CH₃ torsion in 3-bromo-2-methylpropene: the A–E splitting

The CH₃ group of 3-bromo-2-methylpropene (SMILES C=C(C)CBr), with the dihedral Br–C–C–C(also bonded to H and H) near 115°, turns about its C–C bond. In cm⁻¹, on 2π-periodic functions,

H = −5.33 d²/dφ² + V, V = 638(1 − cos 3φ)/2 − 21(1 − cos 6φ)/2.

V was fitted to MP2/def2-TZVP energies along a relaxed scan, and F = 5.33 comes from the reduced moment of inertia; the rounded numbers define H.

H mixes the waves exp(imφ) only within a class of m modulo 3. Let E_A and E_E be the lowest levels for m ≡ 0 and m ≡ 1, and bound δ = E_E − E_A. All claims are about this model, not about experiment.

Bounds, including derived ones, are rounded outwards (lower ones down, upper ones up). Widths, ratios and the difference of two Ritz values come from the printed numbers.

With c = cos 3φ, V = 298 − 319c + 21c² ≥ 0. The positive function exp(bc) has local energy Hψ/ψ = V + 47.97(bc − b²(1 − c²)). At b = 1.6 that is 175.1968 − 242.248c + 143.8032c², least at c = 0.842, so by Barta's inequality both levels are at least 73.17.

In plane waves the diagonal is 5.33m² + 308.5, and m is coupled to m ± 3 by −159.5 and to m ± 6 by 5.25. For E_E keep the 5 waves m = −5, −2, 1, 4, 7, whose diagonal entries are 441.75, 329.82, 313.83, 393.78, 569.67. The lowest eigenvector of this block is about (0.247, 0.578, 0.661, 0.391, 0.121), and gives E_E ≤ 82.81.

Since V ≥ 0 and E_E ≤ 82.9, on the omitted waves H − E_E is at least the diagonal matrix 5.33m² − 82.9, which is 258.22 at m = −8, 450.1 at m = 10, 562.03 at m = −11 and 817.87 at m = 13, and larger beyond. Eliminating them (a Schur complement) therefore takes at most Σₘ H_am H_mb/(5.33m² − 82.9) from the block, as a matrix in a and b. The corners lose 159.5²/258.22 + 5.25²/562.03 = 98.571 at m = −5 and 159.5²/450.1 + 5.25²/817.87 = 56.555 at m = 7; the off-diagonal entries beside them lose −3.24 and −1.86, and the diagonal loses 0.107 at m = −2 and 0.0612 at m = 4. With 75.07 subtracted from its diagonal, the lowered block has the positive pivots 268.1, 163.6, 89.04, 50.47, 0.61. So E_E ≥ 75.07.

Keeping more waves of least |m| in each class gives:

waves | E_A | E_E | δ | width/final δ | time
1 | ≤ 308.5 | ≤ 313.9 | no bound | – | 1 ms
3 | [−63, 108] | [−853, 112] | [−961, 175] | 1400000 | 7 ms
5 | [77.35, 81.89] | [75.07, 82.81] | [−7, 6] | 16000 | 20 ms
7 | [79.58, 79.69] | [79.53, 79.75] | [−0.16, 0.17] | 400 | 30 ms
9 | [79.61356, 79.61455] | [79.6139, 79.6167] | [−0.0007, 0.0032] | 4.7 | 40 ms
11 | [79.6137763, 79.6137796] | [79.614606, 79.614620] | [0.000826, 0.000844] | 0.022 | 70 ms
13 | [79.6137768191, 79.6137768211] | [79.614608953, 79.614608969] | [0.000832131, 0.000832150] | 2.3×10⁻⁵ | 100 ms

With 1 wave the omitted floor, 47.97 at |m| = 3, is not above the rounded upper bound 308.5, so E_A has no Schur bound. Barta's bound misses E_A by 6.4, or 7700 times δ, and the Schur bound overtakes it with 5 waves. The two levels' brackets separate with 11 waves. The difference of two Ritz values is no bound: with 9 waves it is 0.0022. For 3-bromo-2-methylpropene the splitting is 24.946 to 24.948 MHz, 0.000156 of the free rotor's value 5.33 cm⁻¹.

Changing one thing at a time:

change | waves | E_A | δ | lower end/0.000832131
CD₃ (F = 2.69) | 17 | [56.987, 56.988] | [2.118×10⁻⁶, 2.119×10⁻⁶] | 0.00255
CT₃ (F = 1.82) | 21 | [47.019, 47.020] | [2.538×10⁻⁸, 2.539×10⁻⁸] | 3.05×10⁻⁵
cos 6φ term dropped | 15 | [84.357, 84.358] | [0.000692757, 0.000692760] | 0.833
coefficient 638 lowered to 540 | 13 | [72.277, 72.278] | [0.002357, 0.002358] | 2.83
coefficient 638 raised to 730 | 15 | [85.969, 85.970] | [0.0003330, 0.0003331] | 0.400

Without the term in cos 6φ H is Mathieu's operator with q = 638/47.97 ≈ 13.3000. The deep-well formula 287.82·√(2/π)·q^(3/4)·exp(−4√q) gives 0.0007389, which is 1.07 times the certified 0.000692757.

Gaps and ratios use the printed bounds unless stated. Intermediate decimals and uncertified values are each rounded from full precision. The final splitting is the row with 13 waves.